Ground-state phase diagram of the hard-core lattice gas on the ruby lattice

The infinite ruby lattice has sites (−1,−1), (2,−1), (1,1), (3,1), (−1,2), (1,3), repeated with periods (5,0) and (0,5), with metric R² = x² + xy + y². Each site has an occupation n = 0 or 1, and H = Σ V nᵢnⱼ − Σ μ nᵢ, counting each pair once, with couplings labelled by symmetry class. No two particles may form a pair of class 1 or 2.

class | R² | example | pairs per site
1 | 3 | (2,−1) to (1,1) | 1
2 | 4 | (1,1) to (3,1) | 1
3 | 7 | (4,−1) to (1,1) | 1
4 | 9 | (−2,1) to (1,1) | 1

Bound the ground-state energy per site, E₀, for all real V₃, V₄ and μ.

With spatial averages θ = ⟨n⟩ and P = ⟨nᵢnⱼ⟩, the energy per site is E = −μθ + V₃P₃ + V₄P₄. An inequality that holds in every state of a small cluster can be averaged over all the cluster's symmetry images. That makes it a linear constraint on these moments in any configuration, periodic or not. Below, a, b, c, … are the values on a cluster's sites, in order, and brackets give the classes of their pairs.

On the pair a (−2,1), b (1,1) [in class 4], L₁ = ⟨a(1−b)⟩ = θ − P₄ ≥ 0.
On the equilateral triangle a (1,1), b (3,1), c (1,3) [all pairs excluded], only one particle fits, so L₂ = 1 − 3θ ≥ 0.
On a (1,3), b (−1,2), c (2,−1), d (3,1) [da excluded; ab, cd in class 3; bc in 4], one of a = b, b = c, c = d, d ≠ a must fail. Their failure rates obey 2(2θ − 2P₃) + (2θ − 2P₄) + (1 − 2θ) ≥ 1, or L₃ = 2θ − 2P₃ − P₄ ≥ 0.
On the rectangle a (2,−1), b (4,−1), c (1,1), d (3,1) [ab, ac, bd, cd excluded; ad, bc in 3], the integer N = a+b+c+d has ⟨N⟩ = 4θ and ⟨N²⟩ = 4θ + 4P₃, so (N−1)(N−2) ≥ 0 gives L₄ = 1 − 4θ + 2P₃ ≥ 0.
On a (1,−2), b (4,−1), c (1,1), d (3,1) [bd, cd excluded; bc in 3; ac in 4; ab in a further class 6, with R² = 13; ad in a further class 7, with R² = 19], N = b+c+d−a has ⟨N⟩ = 2θ and ⟨N²⟩ = 4θ + 2P₃ − 2P₄ − 2P₆ − 2P₇, so N(N−1) ≥ 0 gives θ + P₃ − P₄ − P₆ − P₇ ≥ 0. On a (4,−1), b (1,1), c (3,1), d (−1,2), e (1,3), f (2,4) [ac, bc, bd, be, ce, ef excluded; ab, cf, de in 3; ae, bf, cd in 6; ad, af, df in 7], N = a+b+c+d+e+f has ⟨N⟩ = 6θ and ⟨N²⟩ = 6θ + 6P₃ + 6P₆ + 6P₇, so (N−1)(N−2) ≥ 0 gives 1 − 6θ + 3P₃ + 3P₆ + 3P₇ ≥ 0. Adding these two with weights 3 and 1 cancels P₆ and P₇ and leaves L₅ = 1 − 3θ + 6P₃ − 3P₄ ≥ 0.

These, with the obvious P₃ ≥ 0 and P₄ ≥ 0, enclose a polytope with 7 vertices. As E is linear, its least value at a vertex bounds E₀ from below.

vertex | k with Lₖ = 0 | θ | P₃ | P₄ | E
I | 2, 3 | 1/3 | 1/3 | 0 | (V₃ − μ)/3
II | 1, 3 | 0 | 0 | 0 | 0
III | 2, 4 | 1/3 | 1/6 | 0 | (V₃ − 2μ)/6
IV | 4, 5 | 1/4 | 0 | 1/12 | (V₄ − 3μ)/12
V | 1, 2, 3, 4, 5 | 1/3 | 1/6 | 1/3 | (V₃ + 2V₄ − 2μ)/6
VI | 1, 5 | 1/6 | 0 | 1/6 | (V₄ − μ)/6
VII | 4 | 1/4 | 0 | 0 | −μ/4

Periodic structures realize these:
I: particles only where x + y ≡ 2, 3 mod 5 (6-site cell).
II: the empty lattice.
III: particles only at (−1,−1), (1,1), (2,4), (3,6), with periods (5,0), (−5,10) (12-site cell).
IV: particles only at (−1,−1), (1,3), (3,6), with periods (5,0), (−5,10) (12-site cell).
V: particles only where 4x − y ≡ 1, 2, 13, 14 mod 15 (18-site cell).
VI: particles only where 4x − y ≡ 1, 13 mod 15 (18-site cell).
VII: particles only at (6,−2), (−1,−1), (1,1), (4,2), (−3,4), (3,6), with periods (10,0), (0,10) (24-site cell).

As all 7 are realized, the bound is always exact. A realized vertex is a ground state wherever no adjacent vertex (in brackets) is lower:
I: μ ≥ V₃ (II), V₃ ≤ 0 (III), 2V₄ ≥ V₃ (V).
II: V₃ ≥ μ (I), V₃ + 2V₄ ≥ 2μ (V), V₄ ≥ μ (VI), μ ≤ 0 (VII).
III: V₃ ≥ 0 (I), V₄ ≥ 0 (V), μ ≥ 2V₃ (VII).
IV: 2V₃ + 3V₄ ≥ μ (V), V₄ + μ ≥ 0 (VI), V₄ ≤ 0 (VII).
V: V₃ ≥ 2V₄ (I), 2μ ≥ V₃ + 2V₄ (II), V₄ ≤ 0 (III), μ ≥ 2V₃ + 3V₄ (IV), μ ≥ V₃ + V₄ (VI).
VI: μ ≥ V₄ (II), V₄ + μ ≤ 0 (IV), V₃ + V₄ ≥ μ (V).
VII: μ ≥ 0 (II), 2V₃ ≥ μ (III), V₄ ≥ 0 (IV).

The last table starts from the box in which each moment has its own range, and admits the Lₖ by cluster size. It counts the region's vertices and those that a structure realizes. The searches whose results were kept took 0.08 s, with candidate clusters and inequalities already listed.

inequalities | vertices | realized | relative volume
none | 8 | 1 | 148
up to 2 sites | 6 | 1 | 74.1
up to 3 sites | 6 | 1 | 8.23
up to 4 sites | 6 | 5 | 1.06
up to 6 sites | 7 | 7 | 1.00